An exciton in a square quantum well in a magnetic field

An electron and a hole with m_h/m_e = 4 lie between hard walls at z = 0 and 1. With p their relative momentum in the plane and r their distance, H = ½(p + A)² − 0.4∂²/∂z_e² − 0.1∂²/∂z_h² − 1/r, and A = 2.5(−y, x), in effective atomic units. In the continuum, enclose E, the lowest level with L_z = 0 that is even about the midplane, measured from ½π² + 2.5.

Bounds are rounded outwards (lower ones down, upper ones up), with the costs Δ rounded down, and θ and the lowest K up. Percentages come from the printed bounds, and the one after “at most” is rounded up.

With ρ the distance in the plane, 1/r ≤ 1/ρ, and dropping the diamagnetic term gives the two-dimensional level n = 1/2, E ≥ −2 − 2.5, the last term being B(L_z − 1)/2.

Subband n is sin(nπz). The next six pairs of electron and hole subbands of even parity, (1, 3), (2, 2), (1, 5), (2, 4), (3, 1) and (3, 3), cost 8/5, 3, 24/5, 27/5, 32/5 and 8 times ½π² more than the lowest, or at least Δ = 7.89, 14.8, 23.6, 26.6, 31.5 and 39.4. Hydrogen's ground state and the diamagnetic inequality give ⟨1/r⟩ ≤ √(2⟨K⟩) for the whole kinetic energy K. The ratio of that bound to K's excess over the threshold falls as K grows. So in the higher subbands it is greatest at their lowest K, about 15.4, where it's √30.8/7.89 ≤ θ = 0.71. So 0.29Δ is left after the attraction. Let V(ρ) be the elements of 1/r from the lowest subband, with V₁ the diagonal one. Keeping that subband alone, the planar well of depth V₁ bounds E from above. Completing a square with each higher subband's remaining cost gives the deeper well W = V₁ + ΣV²/(0.29Δ), which bounds it from below. The table shows three of the V. Its W sums five, unrounded, and charges the rest of the variance to the sixth Δ.
ρ | 1/ρ | V₁ | V to (1, 3) | V to (2, 2) | V to (1, 5) | variance of 1/r | W | 0.84/ρ − 0.28 + 3.125ρ²
0.04 | 25.0 | 8.02 | −1.7 | 3.2 | −0.034 | 41 | 14.2 | 20.7
0.06 | 16.7 | 6.84 | −1.3 | 2.5 | −0.034 | 20 | 10.1 | 13.7
0.08 | 12.5 | 6.02 | −1.0 | 2.0 | −0.033 | 11 | 7.98 | 10.2
0.1 | 10.0 | 5.41 | −0.87 | 1.6 | −0.032 | 6.7 | 6.67 | 8.15
0.2 | 5.00 | 3.63 | −0.40 | 0.73 | −0.025 | 1.1 | 3.86 | 4.05
0.3 | 3.33 | 2.73 | −0.22 | 0.39 | −0.018 | 0.28 | 2.80 | 2.80
0.4 | 2.50 | 2.19 | −0.13 | 0.23 | −0.013 | 0.092 | 2.21 | 2.32
0.6 | 1.67 | 1.55 | −0.055 | 0.096 | −0.0071 | 0.016 | 1.56 | 2.25
0.8 | 1.25 | 1.20 | −0.028 | 0.048 | −0.0040 | 0.0039 | 1.20 | 2.77
1 | 1.00 | 0.971 | −0.015 | 0.027 | −0.0024 | 0.0012 | 0.971 | 3.69
The last column is proved to exceed W, so E ≥ −2.5 + 0.28 − 0.84²/(2·0.5²) ≥ −3.64. The mean squared separation along z is 1·(1/6 − 1/π²) ≈ 0.0653, so far out V₁ ≈ 1/ρ − 0.0327/ρ³.

Fine staircases put V₁'s level between −2.270 and −2.257, so E ≤ −2.257. All the V² add up to the variance of 1/r in the lowest subband, so W's sum can stop after a few terms, with the remainder charged to the next Δ:
terms | next Δ | lower | gap/binding | seconds
0 | 7.89 | −3.508 | 55% | 0.5
1 | 14.8 | −2.846 | 26% | 0.5
2 | 23.6 | −2.686 | 19% | 0.5
3 | 26.6 | −2.658 | 18% | 0.5
5 | 39.4 | −2.595 | 15% | 0.6
So one subband misses at most 15% of the binding energy, which is taken at the upper bound. The staircases' own error is 3.8% of the last gap.

The one-subband state has ⟨ρ⟩ ≈ 0.469 and ⟨V₁⟩ ≈ 2.44, and ⟨V²⟩/Δ is 0.14/7.89 ≈ 0.018 for (1, 3), 0.49/14.8 ≈ 0.033 for (2, 2), 2.7e-4/23.6 ≈ 1.1e-5 for (1, 5), 0.052/26.6 ≈ 0.0020 for (2, 4) and 0.14/31.5 ≈ 0.0044 for (3, 1) (uncertified).

Scaling the width, with each E measured from its own subband:
width | θ | lower | upper | gap/binding
0.3 | 0.2 | −3.0015 | −2.9811 | 0.68%
0.6 | 0.4 | −2.6667 | −2.5946 | 2.8%
0.8 | 0.55 | −2.558 | −2.409 | 6.2%
1 | 0.71 | −2.595 | −2.257 | 15%
1.2 | over 0.75 | not tried | – | –